The shared proton in the hydrogen oxalate ion

In the hydrogen oxalate ion (SMILES O=C([O-])C(=O)O), let x be the part of the nuclei's displacement that changes sign when the proton moves from one O to the other, and y the accompanying part that does not, in mass-weighted units of 0.385 and 0.371 √u Å. In cm⁻¹, on the whole plane,

H = −114 ∂²/∂x² − 122 ∂²/∂y² + V(x) + 1540(y − x²)², V = −1566.7x² + 825.1x⁴.

The surface was fitted to MP2/def2-TZVPD energies near the valley, for |x| ≤ 1 (rms error 50 cm⁻¹); the rounded numbers define H. With other modes frozen and an approximate barrier, its splittings can be far from the molecule's. Bound the lowest levels that are even and odd in x, E₀ and E₁, and δ = E₁ − E₀. All claims are about this model, not about experiment.

Bounds, including intermediate ones, derived ones and any figure marked "at least", are rounded outwards (lower ones down, upper ones up). Percentages and values of δ come from the printed numbers.

The valley y = x² has minima of −743.7 at x = ±0.974. At each x, the motion in y is an oscillator with ground energy √(122·1540) ≥ 433.451. Replacing it by that number lowers H (Brattsev and Epstein's form of the Born–Oppenheimer bound). The remaining −114 d²/dx² + V has certified levels above −284.256 and −149.731, so E₀ and E₁ are at least 149.195 and 283.720.

The same oscillator state, f(x)exp(−a(y − x²)²/2) with a = √(1540/122), gives Born and Huang's upper bounds. Its dependence on x adds 2·114·ax² ≤ 810.1x² to V, and the levels are at most 492.869 and 870.760. Holding the Gaussian at y = 0.31 instead turns V into 147.994 − 2521.5x² + 2365.1x⁴, and gives 414.860 and 731.914.

For a convergent lower bound, set aside 0.2 of the spring as a fixed oscillator:

1540(y − x²)² = 308(y − 0.31)² + 1232S² − (308/0.8)(x² − 0.31)², S = y − 0.31 − (x² − 0.31)/0.8.

V plus the negative term is about −13838.53 + 3601.12x² + 440.1(x² − 5.6)². So H is two oscillators, with quanta 1281.4 and 387.69, plus squares. Bazley and Fox's S² ≥ SPS, with P the projector on products of N states in x, of one parity, and L in y, and the like for the other square, leaves a finite matrix. The upper ends are Ritz values in (N + 1) × (L + 1) states. Past 8 × 6, each row is the tightest on E₀ of three sizes tried.

N × L | E₀ | E₁ | δ | time
3 × 2 | [−4842, 354] | [−3369, 551] | [−3723, 5393] | 20 ms
4 × 3 | [−1860, 338] | [−478, 523] | [−816, 2383] | 20 ms
6 × 4 | [311, 329] | [490, 515] | [161, 204] | 30 ms
8 × 6 | [323.3, 325.4] | [508.1, 510.6] | [182.7, 187.3] | 40 ms
8 × 11 | [324.850, 324.872] | [510.028, 510.050] | [185.156, 185.200] | 60 ms
11 × 15 | [324.86746, 324.86773] | [510.04670, 510.04691] | [185.17897, 185.17945] | 200 ms

This passes the adiabatic lower bound at 6 × 4. Relative to the zero-point energy 1070, that bound is off by 16%, Born and Huang's by 16% and the fixed Gaussian's by 8.4%. For this model of the hydrogen oxalate ion, the best bounds above give 185.17897 ≤ δ ≤ 185.17945. Differences of one-sided bounds are not bounds: the valley alone gives δ ≈ 134.525 (too low), Born and Huang's state gives δ ≈ 377.891 (too high) and the fixed Gaussian gives δ ≈ 317.054 (too high). E₀ lies below the saddle's energy plus the zero-point energy in y, by at least 100.

Gaps and ratios use the printed bounds unless stated. Intermediate decimals and uncertified values are each rounded from full precision.